Order of two Bloch levels at X in an orthorhombic lattice with space group Pmna

A particle in the infinite continuum has H = −∇² + V, with

V = −C₁ + 0.6 C₂ − 0.6 C₃
C₁ = cos x cos z
C₂ = sin y sin z
C₃ = cos y cos 2z

The coordinates are the phases bᵢ·r of the cell's reciprocal basis, so ∇² = ∂x² + 1.5∂y² + 0.5∂z², with energies in units of ħ²b₁²/2m. Reciprocal vectors G = (h, j, l) have integer entries, and |G|² = h² + 1.5j² + 0.5l².

At Bloch vector k = (1/2, 0, 0), sector A is even under (x, y, z) → (−x, −y, −z) and (−x, y, z). Sector B is even under (−x, −y, −z), and odd under (−x, y, z). Bound their lowest levels, E_A and E_B, and Δ = E_B − E_A.

Bounds are rounded outwards (lower ones down, upper ones up), and each term in a sum's upper bound is rounded up. Percentages, and bounds on Δ for this V, come from the printed numbers.

Term by term V ≥ −(1×1 + 0.6×1 + 0.6×1) = −2.2, and subdividing the cell proves V ≥ v = −1.61.

Sector A has symmetrized waves of kinetic energy 0.25, 0.75, 1.75, …, of which seven are needed.

function | kinetic energy t | mean square
f₁ = cos(x/2) | 0.25 | 1/2
f₂ = cos(x/2) cos z | 0.75 | 1/4
f₃ = cos(x/2) cos(y + z) | 2.25 | 1/4
f₄ = cos(x/2) cos(y − z) | 2.25 | 1/4
f₅ = cos(3x/2) cos z | 2.75 | 1/4
f₆ = cos(x/2) cos(y + 2z) | 3.75 | 1/4
f₇ = cos(x/2) cos(y − 2z) | 3.75 | 1/4

C₁f₁ = (1/2) f₂ + (1/2) f₅
C₂f₁ = −(1/2) f₃ + (1/2) f₄
C₃f₁ = (1/2) f₆ + (1/2) f₇
Vf₁ = −0.5 f₂ − 0.3 f₃ + 0.3 f₄ − 0.5 f₅ − 0.3 f₆ − 0.3 f₇

So f₁ has energy θ = 0.25, and squared couplings (after normalization) w₂ = 0.5²/2 = 0.125, w₃ = 0.3²/2 = 0.045, w₄ = 0.3²/2 = 0.045, w₅ = 0.5²/2 = 0.125, w₆ = 0.3²/2 = 0.045 and w₇ = 0.3²/2 = 0.045. W = V − v is nonnegative with mean 1.61 in f₁, so Cauchy–Schwarz gives W ≥ |Wf₁⟩⟨Wf₁|/⟨f₁, Wf₁⟩ (Aronszajn). This rank-one term lifts the lowest level of −∇² + v from −1.36 to at least E, for any E between that and the next level, −0.86, at which Σ w/(t + v − E) ≤ 1.61²/(E + 1.36) − 1.61. At E = −0.9 the left side is 0.125/0.04 + 0.09/1.54 + 0.125/2.04 + 0.09/3.04 ≤ 3.125 + 0.059 + 0.062 + 0.030 = 3.276 and the right is at least 4.025, so E_A ≥ −0.9. V averages 0 in f₂, so f₁ + u f₂ has energy (0.25 − 0.5 u + 0.375 u²)/(1 + 0.5 u²), and u = 0.73 gives E_A ≤ 0.07.

Sector B starts at t = 0.75, 1.75, 2.25, …, of which ten are needed.

function | t | mean square
g₁ = sin(x/2) sin z | 0.75 | 1/4
g₂ = sin(x/2) sin y | 1.75 | 1/4
g₃ = sin(x/2) sin(y + z) | 2.25 | 1/4
g₄ = sin(x/2) sin(y − z) | 2.25 | 1/4
g₅ = sin(x/2) sin 2z | 2.25 | 1/4
g₆ = sin(x/2) sin(y + 2z) | 3.75 | 1/4
g₇ = sin(x/2) sin(y − 2z) | 3.75 | 1/4
g₈ = sin(3x/2) sin 2z | 4.25 | 1/4
g₉ = sin(x/2) sin(y + 3z) | 6.25 | 1/4
g₁₀ = sin(x/2) sin(y − 3z) | 6.25 | 1/4

C₁g₁ = −(1/4) g₅ + (1/4) g₈
C₂g₁ = (1/2) g₂ − (1/4) g₆ − (1/4) g₇
C₃g₁ = −(1/4) g₃ + (1/4) g₄ + (1/4) g₉ − (1/4) g₁₀
Vg₁ = 0.3 g₂ + 0.15 g₃ − 0.15 g₄ + 0.25 g₅ − 0.15 g₆ − 0.15 g₇ − 0.25 g₈ − 0.15 g₉ + 0.15 g₁₀

Here θ = 0.75, and w₂ = 0.3² = 0.09, w₃ = 0.15² = 0.0225, w₄ = 0.15² = 0.0225, w₅ = 0.25² = 0.0625, w₆ = 0.15² = 0.0225, w₇ = 0.15² = 0.0225, w₈ = 0.25² = 0.0625, w₉ = 0.15² = 0.0225 and w₁₀ = 0.15² = 0.0225. Now W has mean 1.61, and E = 0.04 lies between −0.86 and 0.14. The sum is 0.09/0.1 + 0.1075/0.6 + 0.045/2.1 + 0.0625/2.6 + 0.045/4.6 ≤ 0.900 + 0.180 + 0.022 + 0.025 + 0.010 = 1.137, against 1.61²/0.9 − 1.61 ≥ 1.27, so E_B ≥ 0.04. V averages 0 in g₂, so g₁ + u g₂ has energy (0.75 + 0.6 u + 1.75 u²)/(1 + u²), and u = −0.28 gives E_B ≤ 0.67.

So far −0.03 ≤ Δ ≤ 1.57, which leaves the order open. Now let P project on a sector's n functions of least kinetic energy, listed above or not. Ritz's upper bound ignores the rest. Schur's lower bound keeps the couplings to them, but lowers V to −1.61 among them. Aronszajn's lowers W = V + 1.61 ≥ 0 to WP(PWP)⁻¹PW, and also bounds the second level, which Temple's inequality needs.

sector | n | Ritz (upper) | Schur | Aronszajn | Temple | (upper − best lower)/splitting | time
A | 1 | 0.25 | −0.98 | −0.90 | no bound | 188% | 4 ms
A | 3 | 0.07 | −0.20 | −0.16 | −1.02 | 38% | 4 ms
A | 7 | 0.02 | −0.12 | −0.11 | −0.32 | 21% | 4 ms
A | 17 | −0.0510 | −0.0556 | −0.0554 | −0.0804 | 0.72% | 5 ms
A | 41 | −0.05438 | −0.05454 | −0.05454 | −0.05622 | 0.026% | 8 ms
A | 92 | −0.05451359 | −0.05451442 | −0.05451441 | −0.05453197 | 0.00013% | 20 ms
B | 1 | 0.75 | −0.03 | 0.05 | no bound | 114% | 4 ms
B | 5 | 0.597 | 0.529 | 0.533 | 0.308 | 10% | 4 ms
B | 12 | 0.568 | 0.554 | 0.555 | 0.510 | 2.1% | 4 ms
B | 32 | 0.55861 | 0.55822 | 0.55822 | 0.55539 | 0.064% | 7 ms
B | 77 | 0.5582841 | 0.5582807 | 0.5582807 | 0.5582292 | 0.00055% | 16 ms

Hence 0.61279429 ≤ Δ ≤ 0.61279851, and A is lower. Among all the levels at this k (uncertified), E_A is shared by bands 1 and 2 and E_B is shared by bands 3 and 4.

First-order perturbation theory gives Δ = 0.5. Second order gives 0.25 − 0.125/0.5 − 0.09/2 − 0.125/2.5 − 0.09/3.5 ≈ −0.121 for A, which is provably too low, by about 11% of |Δ|. For B it gives 0.75 − 0.09/1 − 0.1075/1.5 − 0.045/3 − 0.0625/3.5 − 0.045/5.5 ≈ 0.547, which is provably too low, by about 1.8% of |Δ|.

With λV in place of V, the two unrounded second-order sums predict Δ ≈ 0.5 + 0.168 λ².

λ | predicted | certified Δ
−1 | 0.668 | [0.612, 0.613]
0.25 | 0.511 | [0.510, 0.511]
0.5 | 0.542 | [0.536, 0.537]
1 | 0.668 | [0.612, 0.613]
2 | 1.17 | [0.779, 0.780]
4 | 3.19 | [1.15, 1.16]